An angle-dependent inverse-square term in three dimensions

(a) In polar coordinates in three dimensions, let K = −∇² + 4r² + V(θ)/r² with V = 3 + (1/2) cos θ + (1/2) cos³θ (ħ²/2m = 1). Decide whether K is bounded below, and if so enclose its lowest energy E₀.
(b) As in (a), with V = 3 + (1/2) cos θ + 2 cos³θ.
(c) As in (a), with V = 4 + (1/2) cos θ + 4 cos³θ.

Bounds are rounded outwards (lower ones down, upper ones up). Gaps and percentages come from the rounded numbers as printed.

(a) Let Λ be the lowest level of the angular operator H = L² + V. The radial problem has Λ/r², so by Hardy's inequality K is bounded below if Λ > −1/4, and not if Λ < −1/4. The ground state of H has no node, so work among functions of θ alone. The angular Laplacian is Δψ = ψ″ + ψ′ cot θ, with weight sin θ. With c = cos θ ∈ [−1, 1], V = c³/2 + c/2 + 3.

For real W(θ), integrating ‖ψ′ + Wψ‖² by parts gives H = A†A + U, with A = d/dθ + W and U = V + div W − W², where div W = W′ + W cot θ. As A†A ≥ 0, Λ ≥ inf U, and a number lies under U if the difference can be written with no negative term. With W = (bc² + a) sin θ, U = b²c⁶ + (2ab − b²)c⁴ + (4b + 1/2)c³ + (a² − 2ab)c² + (2a − 2b + 1/2)c + 3 − a², and inf U is largest near a = −0.346 and b = −0.0971. For W = (−c²/10 − 7/20) sin θ,
  div W = −2c³/5 − c/2 and W² = −c⁶/100 − 3c⁴/50 − 21c²/400 + 49/400
  U = c⁶/100 + 3c⁴/50 + c³/10 + 21c²/400 + 1151/400
  U − 1151/400 = c⁶/100 + 3c⁴/50 + c³/10 + 21c²/400 = (1/21)c²(c + 21/20)² + c⁶/100 + 13c⁴/1050 ≥ 0
so Λ ≥ 1151/400 = 2.8775.

Take ψ = 1 − 3c/8 + c²/16, so that ψ′ = (3/8 − c/8) sin θ. Averaging over the normalized measure, ⟨cⁿ⁺²⟩/⟨cⁿ⟩ = (n + 1)/(n + 3) and odd moments vanish, so ⟨c²⟩ = 1/3, ⟨c⁴⟩ = 1/5 and ⟨c⁶⟩ = 1/7. Then
  norm = ⟨c⁴/256 − 3c³/64 + 17c²/64 − 3c/4 + 1⟩ = 1/1280 + 17/192 + 1 = 4183/3840
  kinetic = ⟨−c⁴/64 + 3c³/32 − c²/8 − 3c/32 + 9/64⟩ = −1/320 − 1/24 + 9/64 = 23/240
  potential = ⟨c⁷/512 − 3c⁶/128 + 69c⁵/512 − 99c⁴/256 + 63c³/128 + 27c²/64 − 7c/4 + 3⟩ = −3/896 − 99/1280 + 9/64 + 3 = 27417/8960
and Λ ≤ (23/240 + 27417/8960)/(4183/3840) = 84827/29281 < 2.8970.

So K is bounded below. Its Friedrichs extension has E₀ = 4(1 + √(Λ + 1/4)), which increases with Λ: E₀ ≥ 4(1 + √(1251/400)) = 4 + 3√139/5 > 11.0738 and E₀ ≤ 4(1 + √(368589/117124)) < 11.0960.

So 11.0738 ≤ E₀ ≤ 11.0960, a gap of 0.20% of E₀ itself. Numerically (uncertified) E₀ ≈ 11.09496. On the same scale the lower bound misses it by 0.19%, and the upper by 0.0094%.

(b) With c = cos θ ∈ [−1, 1], V = 2c³ + c/2 + 3.

With W = ac sin θ, U = a²c⁴ + 2c³ + (3a − a²)c² + c/2 + 3 − a, and inf U is largest near a = 0.819. For W = (4c/5) sin θ,
  div W = 12c²/5 − 4/5 and W² = 16c²/25 − 16c⁴/25
  U = 16c⁴/25 + 2c³ + 44c²/25 + c/2 + 11/5
  U − 21/10 = 16c⁴/25 + 2c³ + 44c²/25 + c/2 + 1/10 = (c + 1)[(2/5)(c + 1/2)² + c²(16c/25 + 24/25)] ≥ 0
so Λ ≥ 21/10 = 2.1.

Take ψ = 1 − 2c/3, so that ψ′ = (2/3) sin θ. Averaging over the normalized measure, ⟨cⁿ⁺²⟩/⟨cⁿ⟩ = (n + 1)/(n + 3) and odd moments vanish, so ⟨c²⟩ = 1/3 and ⟨c⁴⟩ = 1/5. Then
  norm = ⟨4c²/9 − 4c/3 + 1⟩ = 4/27 + 1 = 31/27
  kinetic = ⟨−4c²/9 + 4/9⟩ = −4/27 + 4/9 = 8/27
  potential = ⟨8c⁵/9 − 8c⁴/3 + 20c³/9 + 2c²/3 − 7c/2 + 3⟩ = −8/15 + 2/9 + 3 = 121/45
and Λ ≤ (8/27 + 121/45)/(31/27) = 13/5 = 2.6.

So K is bounded below. Its Friedrichs extension has E₀ = 4(1 + √(Λ + 1/4)), which increases with Λ: E₀ ≥ 4(1 + √(47/20)) = 4 + 2√235/5 > 10.131 and E₀ ≤ 4(1 + √(57/20)) = 4 + 2√285/5 < 10.753.

So 10.131 ≤ E₀ ≤ 10.753, a gap of 5.8% of E₀ itself. Numerically (uncertified) E₀ ≈ 10.7015. On the same scale the lower bound misses it by 5.3%, and the upper by 0.48%.

(c) With c = cos θ ∈ [−1, 1], V = 4c³ + c/2 + 4.

With W = ac sin θ, U = a²c⁴ + 4c³ + (3a − a²)c² + c/2 + 4 − a, and inf U is largest near a = 1.51. For W = (3c/2) sin θ,
  div W = 9c²/2 − 3/2 and W² = 9c²/4 − 9c⁴/4
  U = 9c⁴/4 + 4c³ + 9c²/4 + c/2 + 5/2
  U − 12/5 = 9c⁴/4 + 4c³ + 9c²/4 + c/2 + 1/10 = (9/4)(c² + 8c/9 + 1/12)² + (7/72)(c + 6/7)² + 29/2240 ≥ 0
so Λ ≥ 12/5 = 2.4.

Take ψ = 1 − 3c/2 + c², so that ψ′ = (3/2 − 2c) sin θ. Averaging over the normalized measure, ⟨cⁿ⁺²⟩/⟨cⁿ⟩ = (n + 1)/(n + 3) and odd moments vanish, so ⟨c²⟩ = 1/3, ⟨c⁴⟩ = 1/5 and ⟨c⁶⟩ = 1/7. Then
  norm = ⟨c⁴ − 3c³ + 17c²/4 − 3c + 1⟩ = 1/5 + 17/12 + 1 = 157/60
  kinetic = ⟨−4c⁴ + 6c³ + 7c²/4 − 6c + 9/4⟩ = −4/5 + 7/12 + 9/4 = 61/30
  potential = ⟨4c⁷ − 12c⁶ + 35c⁵/2 − 19c⁴/2 − 47c³/8 + 31c²/2 − 23c/2 + 4⟩ = −12/7 − 19/10 + 31/6 + 4 = 583/105
and Λ ≤ (61/30 + 583/105)/(157/60) = 3186/1099 < 2.90.

So K is bounded below. Its Friedrichs extension has E₀ = 4(1 + √(Λ + 1/4)), which increases with Λ: E₀ ≥ 4(1 + √(53/20)) = 4 + 2√265/5 > 10.51 and E₀ ≤ 4(1 + √(13843/4396)) < 11.10.

So 10.51 ≤ E₀ ≤ 11.10, a gap of 5.4% of E₀ itself. Numerically (uncertified) E₀ ≈ 11.026. On the same scale the lower bound misses it by 4.7%, and the upper by 0.67%.